Temple and Lehmann bounds for a sum of two powers in the p wave

In the continuum in three dimensions, H = −∇² + V(r) (ħ = 1, mass ½), with V(r) = √r − 0.2/√r. Bound the lowest level E with ℓ = 1, using N-term polynomials in r times r² e^(−0.7r) or in r² times r² e^(−0.1r²) as reduced radial functions. Errors are relative to the kinetic energy.

Bounds are rounded outwards (lower ones down, upper ones up), and Temple's parameter ρ is rounded down. Errors and the gap come from the printed numbers.

Temple's bound, E ≥ ⟨H⟩ − σ²/(ρ − ⟨H⟩) with σ² = ⟨H²⟩ − ⟨H⟩², follows from (H − E)(H − ρ) ≥ 0. It needs a ρ above ⟨H⟩ and no higher than the rest of this sector's spectrum. Interval arithmetic shows V + 2/r² ≥ 3.3066 + 0.0336/sinh²(0.16r) − 2.05339904 sech²(0.16r). That Pöschl–Teller potential, a constant plus α²s(s − 1)/sinh²(αr) − α²b(b + 1) sech²(αr) with α = 0.16, s = 1.75 and b = 8.47, adds −α²(b − s − 2n)² to that constant for n nodes. It therefore has its second level at 3.3066 − (0.16·4.72)² ≈ 2.7363, so take ρ = 2.73. For reference, node counting gives 2.18702594 < E < 2.18702595, with a kinetic energy near 0.483. The tables give the N-term Ritz upper bound, that state's variance and Temple bound, and Lehmann's lower bound. Brackets give errors from the middle of the node count's interval.

For u = r² e^(−0.7r), Hu/u = 2.8/r − 0.2/√r − 0.49 + √r. ⟨1/r⟩ = 7/20 = 0.35, ⟨1/√r⟩ = 7√35 √π/128 ≈ 0.573452 and ⟨√r⟩ = 45√35 √π/256 ≈ 1.84324, so ⟨H⟩ ≈ 2.21855. The square is 7.84/r² − 1.12/r^(3/2) − 2.704/r + 5.796/√r − 0.1599 − 0.98√r + r, so ⟨H²⟩ ≈ 1.28053 − 0.25691 − 0.94640 + 3.32373 − 0.15990 − 1.80637 + 3.57143 ≈ 5.00611 and σ² ≈ 0.08415. Temple subtracts 0.08415/0.5115 ≈ 0.1645.
With u normalized and ru added, the matrices of 1, H and H² are S ≈ [[1, 3.57143], [3.57143, 15.3061]], H ≈ [[2.21855, 7.92265], [7.92265, 35.672]] and G ≈ [[5.00611, 17.5721], [17.5721, 84.3126]]. From the unrounded entries, Ritz's equation is λ² − 5.11132λ + 6.41775 ≈ 0. Lehmann's bound, the best Temple bound in the span, is the root below ρ of det(G − ρH − λ(H − ρS)), here λ² − 8.08965λ + 12.8306 ≈ 0.
N | Ritz | its σ² | its Temple bound | Lehmann
1 | 2.219 (6.6%) | 0.0842 | 2.054 (28%) | 2.054 (28%)
2 | 2.219 (6.6%) | 0.0839 | 2.054 (28%) | 2.165 (4.6%)
3 | 2.1929 (1.2%) | 0.00963 | 2.174 (2.7%) | 2.1847 (0.48%)
4 | 2.18750 (0.098%) | 0.00330 | 2.1814 (1.2%) | 2.1851 (0.40%)
6 | 2.18717 (0.030%) | 0.000675 | 2.1859 (0.23%) | 2.18670 (0.067%)
8 | 2.1870295 (0.00074%) | 0.0000604 | 2.18691 (0.024%) | 2.186988 (0.0079%)
At N = 8 (0.1 s), the Ritz state's innermost 1% of probability carries 84% of σ², and its outermost 1% carries 3%. The node count's ρ = 2.759 would take Lehmann's bound to 2.187013 (0.0027%).

For u = r² e^(−0.1r²), Hu/u = −0.2/√r + 1 + √r − 0.04r². ⟨1/√r⟩ ≈ 0.5699705, ⟨√r⟩ ≈ 1.809212 and ⟨r²⟩ = 25/2 = 12.5, so ⟨H⟩ ≈ 2.195218. The square is 0.04/r − 0.4/√r + 0.6 + 2√r + r + 0.016r^(3/2) − 0.08r² − 0.08r^(5/2) + 0.0016r⁴, so ⟨H²⟩ ≈ 0.01346 − 0.22799 + 0.60000 + 3.61842 + 3.36418 + 0.10259 − 1.00000 − 1.99013 + 0.35000 ≈ 4.83053 and σ² ≈ 0.01155. Temple subtracts 0.01155/0.5348 ≈ 0.02160.
Adding r²u gives S ≈ [[1, 12.5], [12.5, 218.75]], H ≈ [[2.19522, 27.3442], [27.3442, 517.473]] and G ≈ [[4.83053, 59.9361], [59.9361, 1246.8]]. From the unrounded entries, Ritz's equation is λ² − 5.025136λ + 6.212140 ≈ 0. Lehmann's is λ² − 5.421799λ + 7.060495 ≈ 0.
N | Ritz | its σ² | its Temple bound | Lehmann
1 | 2.1953 (1.7%) | 0.0115 | 2.173 (2.9%) | 2.173 (2.9%)
2 | 2.1950 (1.7%) | 0.0116 | 2.173 (2.9%) | 2.173 (2.9%)
3 | 2.18781 (0.16%) | 0.002554 | 2.1830 (0.83%) | 2.1837 (0.69%)
4 | 2.18765 (0.13%) | 0.00210 | 2.1837 (0.69%) | 2.1840 (0.63%)
6 | 2.18716 (0.028%) | 0.000702 | 2.1858 (0.25%) | 2.1859 (0.23%)
8 | 2.187068 (0.0087%) | 0.000323 | 2.18647 (0.12%) | 2.18650 (0.11%)
At N = 8 (0.2 s), the Ritz state's innermost 1% of probability carries 57% of σ², and its outermost 1% carries 6%.

With ρ = 2.73, the tables give at best 2.186988 ≤ E ≤ 2.1870295, a gap of 0.0086%.